Exactly solvable pieces for the mixed-spin (3/2, 1/2) Heisenberg model on a bond-depleted pyrochlore lattice, J = (1, 1/2)

Spins 3/2 (A sites) and 1/2 (B sites) sit on an infinite pyrochlore lattice with 1/6 of its bonds removed. Its 3D cell has four sites (A1, A2, B1, B2), and B1(0,1,0) is B1 shifted by (0,1,0) cells. Each cell's ten bonds form two symmetry classes:
class 1, J₁ = 1: A1–B1, A1–B1(0,1,0), A1–B2, A1–B2(1,0,0), A2–B1, A2–B1(0,1,1), A2–B2, A2–B2(1,0,1) (making a connected net)
class 2, J₂ = 1/2: A1–A2, A1–A2(0,0,−1) (making chains)
H = Σ J Sᵢ·Sⱼ counts each bond once, with ħ = 1. Bound the ground-state energy per site, e.

Decimal bounds are rounded outwards (lower ones down, upper ones up). Gaps and percentages come from the printed numbers.

Let cₖ be the mean of ⟨S·S⟩ over class k. The classes have 2 and 1/2 bonds per site, so e = 2c₁ + (1/4)c₂. An operator inequality on a small piece, averaged over its symmetry copies, constrains c₁ and c₂ in any state. Minimizing e under such constraints gives a lower bound. A piece's sites are numbered as listed, and a sum of spins shares its letter with its quantum number.

Single bonds allow −5/4 ≤ c₁ ≤ 3/4 for spins 1/2 and 3/2 and −15/4 ≤ c₂ ≤ 9/4 for spins 3/2 and 3/2, so e ≥ −55/16, with the optimum c = (−5/4, −15/4).

Stars.
(a) On the four-arm star {B1, A1, A2, A1(0,−1,0), A2(0,−1,−1)}, K = S₂+S₃+S₄+S₅ and T = S₁+K give S₁·K = (1/2)T(T+1) − (1/2)K(K+1) − 3/8, with minimum −7/2 at (K, T) = (6, 11/2) (next −3 at (5, 9/2), then −5/2 at (4, 7/2)). Its four bonds of class 1 give 4c₁ ≥ −7/2, which the last optimum's −5 violates.
(b) On the six-arm star {A1, B1, B2, B1(0,1,0), B2(1,0,0), A2, A2(0,0,−1)}, K = S₂+…+S₇ and T = S₁+K give S₁·K = (1/2)T(T+1) − (1/2)K(K+1) − 15/8, with minimum −9 at (K, T) = (5, 7/2) (next −15/2 at (4, 5/2), then −6 at (3, 3/2)). Its bonds 1–2, 1–3, 1–4, 1–5 (class 1) and 1–6, 1–7 (class 2) give 4c₁ + 2c₂ ≥ −9, which the last optimum's −25/2 violates.
By (a) and (b), e = (3/8)(4c₁) + (1/8)(4c₁ + 2c₂) ≥ −21/16 − 9/8 = −39/16, now at c = (−7/8, −11/4).

Simplices.
(c) On the triangle {B2, A1, A2}, T = S₁+S₂+S₃ gives S₁·S₂ + S₁·S₃ + S₂·S₃ = (1/2)T(T+1) − 33/8, with minimum −15/4 at T = 1/2 (next −9/4 at 3/2, then 1/4 at 5/2). Its bonds 1–2, 1–3 (class 1) and 2–3 (class 2) give 2c₁ + c₂ ≥ −15/4, which the last optimum's −9/2 violates.
By (a) and (c), e = (3/8)(4c₁) + (1/4)(2c₁ + c₂) ≥ −21/16 − 15/16 = −9/4, now at c = (−7/8, −2).

Complete multipartite pieces.
(d) On the square {B1, B2, A1, A2} (opposite corners first), K = S₁+S₂, L = S₃+S₄ and T = K+L give K·L = (1/2)T(T+1) − (1/2)L(L+1) − (1/2)K(K+1), with minimum −4 at (K, L, T) = (1, 3, 2) (next −3 at (1, 2, 1)). Its four bonds of class 1 give 4c₁ ≥ −4, which the last optimum's −7/2 satisfies.
They gain nothing, as c = (−7/8, −2) still satisfies the one inequality kept for these pieces.

Pieces with weighted inner bonds.
(e) On the bow tie {B1, A1, A2, A1(0,−1,0), A2(0,−1,−1)}, K = S₂+S₃, L = S₄+S₅, M = K+L and T = S₁+M give 4S₁·M + S₄·S₅ + S₂·S₃ = 2T(T+1) − 2M(M+1) + (1/2)L(L+1) + (1/2)K(K+1) − 9, with minimum −23/2 at (K, L, M, T) = (1, 1, 2, 3/2), (1, 2, 3, 5/2) and (2, 2, 4, 7/2) (next −21/2), up to swapping like groups of sites. Its bonds 1–2, 1–3, 1–4, 1–5 (class 1) and 2–3, 4–5 (class 2), counted with their weights, give 16c₁ + 2c₂ ≥ −23/2, which the last optimum's −18 violates.
By (e), e = (1/8)(16c₁ + 2c₂) ≥ −23/16, now at c = (−5/8, −3/4).

Trial states give upper bounds.
Point the spins in a plane, with A1 at 0°, A2 at 90°, B1 at 225°, B2 at 225° in every cell. Then c₁ = (3/4)cos 135° and c₂ = (9/4)cos 90°, so e ≤ −1.0606.
Put B1 and B2 down and A1 and A2 up in every cell. Then 8 of 8 and 0 of 2 bonds are antiparallel, so c = (−3/4, 9/4) and e ≤ −15/16 = −0.9375.
On each antiparallel bond, with i up and j down, now apply exp(−2iθ SˣᵢSʸⱼ), and write s = sin θ, u = cos θ. These gates commute, and a partner of spin S shortens a site's mean spin by u^(2S). Summing 2S over a site's partners gives m = 4 (A1, A2) and 12 (B1, B2). With g = uᵐ⁻¹, a gated bond's ⟨S·S⟩ is multiplied by gᵢgⱼ + s(gᵢ + gⱼ), and any other's by u^(2S) for each partner that its ends don't share:
  c₁ = −(3/4)u¹⁴ − (3/4)su³ − (3/4)su¹¹
  c₂ = (9/4)u⁴
At s = 0.15, c ≈ (−0.84755, 2.14989) and e ≤ −1.1576.
Or isolate the two-arm star {A2(0,0,1), A1(0,0,1), A1(0,0,2)} and the four-arm star {A2, B1, B2, B1(0,1,1), B2(1,0,1)}, repeated by (1,0,0), (0,1,2) and (0,1,0). Rotation-averaged ground states make all other bonds vanish. On {A2(0,0,1), A1(0,0,1), A1(0,0,2)}, K = S₂+S₃ and T = S₁+K give (1/2)S₁·K = (1/4)T(T+1) − (1/4)K(K+1) − 15/16, with minimum −3 at (K, T) = (3, 3/2). On {A2, B1, B2, B1(0,1,1), B2(1,0,1)}, K = S₂+S₃+S₄+S₅ and T = S₁+K give S₁·K = (1/2)T(T+1) − (1/2)K(K+1) − 15/8, with minimum −9/2 at (K, T) = (2, 1/2). So e ≤ (−3 − 9/2)/8 = −15/16 = −0.9375.

Each row keeps the pieces above it, except in the last column. Gaps run from the exact fractions above to the −1.1576 of the gated state, relative to its magnitude.
pieces added | inequalities kept for these pieces (the strongest for each left side) | e ≥ | gap | e ≥ from these and single bonds
single bonds | 4 | −3.4375 | 197% | −3.4375
stars | 6 | −2.4375 | 111% | −2.4375
simplices | 1 | −2.2500 | 94% | −2.8125
complete multipartite pieces | 1 | −2.2500 | 94% | −2.9375
pieces with weighted inner bonds | 31 | −1.4375 | 24% | −1.4375
The last column also rests on:
  for simplices, e = (3/2)c₁ + (1/4)(2c₁ + c₂) ≥ −15/8 − 15/16 = −45/16
  for complete multipartite pieces, e = (1/4)c₂ + (1/2)(4c₁) ≥ −15/16 − 2 = −47/16
Of the inequalities kept in all rows together, 34 aren't printed above, as no bound in the table needs them.

So −1.4375 ≤ e ≤ −1.1576. With e ≤ −1.1576, the inequalities above force −0.875 ≤ c₁ ≤ −0.146; c₂ ≥ −3.457.

Varying J₂ alone also uses:
  7c₁ + 8c₂ ≥ −99/4, from weights 4 (1–2, 1–3, 1–4) and 3 (3–4) on the tailed triangle {A1, A2(0,0,−1), B1, A2}
  24c₁ + 2c₂ ≥ −33/2, from weights 6 (1–2, 1–3, 1–4, 1–5) and 1 (2–3, 4–5) on the bow tie {B1, A1, A2, A1(0,−1,0), A2(0,−1,−1)}
  32c₁ + 10c₂ ≥ −36, from weights 5 (1–2, 1–3, 1–4, 1–5, 1–6, 1–7) and 3 (2–3, 2–4, 5–6, 5–7) on the 7-site piece {A1, A2, B1, B2, A2(0,0,−1), B1(0,1,0), B2(1,0,0)}
The bound is then a broken line:
J₂ | optimal c | e ≥
0 to 1/3 | (−7/8, 9/4) | −7/4 + (9/8)J₂
1/3 to 1/2 | (−5/8, −3/4) | −5/4 − (3/8)J₂
1/2 to 5/4 | (−43/96, −13/6) | −43/48 − (13/12)J₂
5/4 to 2 | (−27/124, −90/31) | −27/62 − (45/31)J₂